Three bosons on a ring with a lattice of four wells

Three bosons (ħ = m = 1) move in the continuum on a ring of circumference 10, with −5 ≤ x ≤ 5, in the potential v(x) = −0.5 cos(πx/1.25). They have the Rydberg-dressed repulsion w(r) = 0.5/[1 + (r/2)⁶] along the chord r = (10/π)|sin(πΔx/10)|. E is the lowest level without flux. What does a flux Φ of half a quantum do?

Bounds, including those on w and one-particle levels, are rounded outwards (lower ones down, upper ones up). Gaps come from the printed numbers.

The lowest one-particle levels are:
Φ | orbital | free wavenumber | energy to first order in v | certified at least
0 | 1 | 0 | 0 + 0 | −0.040
0 | 2, 3 | ±(1/5)π | 0.197 + 0 ± 0 | 0.145, 0.145
0 | 4, 5 | ±(2/5)π | 0.790 + 0 ± 0.250 | 0.530, 1.029
½ | 1, 2 | ±(1/10)π | 0.049 + 0 ± 0 | 0.007, 0.007
Dropping w gives E ≥ −3 × 0.040 = −0.120, and w ≥ w(10/π) ≥ 0.028 for each of three pairs raises that to −0.036.

A preliminary trial state gives E ≤ 0.45. Bazley's inequality w ≥ P[P(w + c)⁻¹P]⁻¹P − c holds for any projection P and shift c > 0. If P keeps the orbital products with energy under the cutoff 0.45 + 3c, all others stay at or above 0.45, and a finite matrix gives the bound. Projected singly, the pairs in the orbitals (1,1,1), even or odd under exchange, would trade means for harmonic means:
pair | number | ⟨w⟩ | 1/⟨1/(w + 0.2)⟩ − 0.2
(1,1) even | 3 | 0.237 | 0.157
First order is about −0.120 + 3 × 0.237 ≈ 0.591. The cutoff 1.05 keeps 18 states and gives 0.433.

Rayleigh–Ritz gives upper bounds, and gaps are relative to w's effect, 0.566.
c | cutoff | states | lower | upper | gap | time
0.2 | 1.05 | 18 | 0.433 | 0.453 | 3.5% | 30 ms
0.7 | 2.55 | 51 | 0.4443 | 0.4469 | 0.46% | 40 ms
2 | 6.45 | 165 | 0.446225 | 0.446269 | 0.0078% | 50 ms
5 | 15.45 | 573 | 0.4462558 | 0.4462589 | 0.00055% | 0.19 s
So 0.4462558 ≤ E ≤ 0.4462589.

The same method encloses the other state.
state | bound without w | main orbitals and weight | lower | upper | minus E
lowest level at Φ = ½ | 0.021 | degenerate | 0.5843981 | 0.5844008 | [0.1381392, 0.1381450]
The flux raises the ground state by between 0.1381392 and 0.1381450.

Other repulsions give:
w | ground state at Φ = 0 | at Φ = ½ | shift
0.05/[1 + (r/2)⁶] | [−0.04908, −0.04906] | [0.09132, 0.09133] | [0.14038, 0.14041]
0.125/[1 + (r/2)⁶] | [0.04545, 0.04546] | [0.18555, 0.18556] | [0.14009, 0.14011]
0.25/[1 + (r/2)⁶] | [0.18879, 0.18881] | [0.32823, 0.32825] | [0.13942, 0.13946]
0.75/[1 + (r/2)⁶] | [0.68158, 0.68160] | [0.81871, 0.81873] | [0.13711, 0.13715]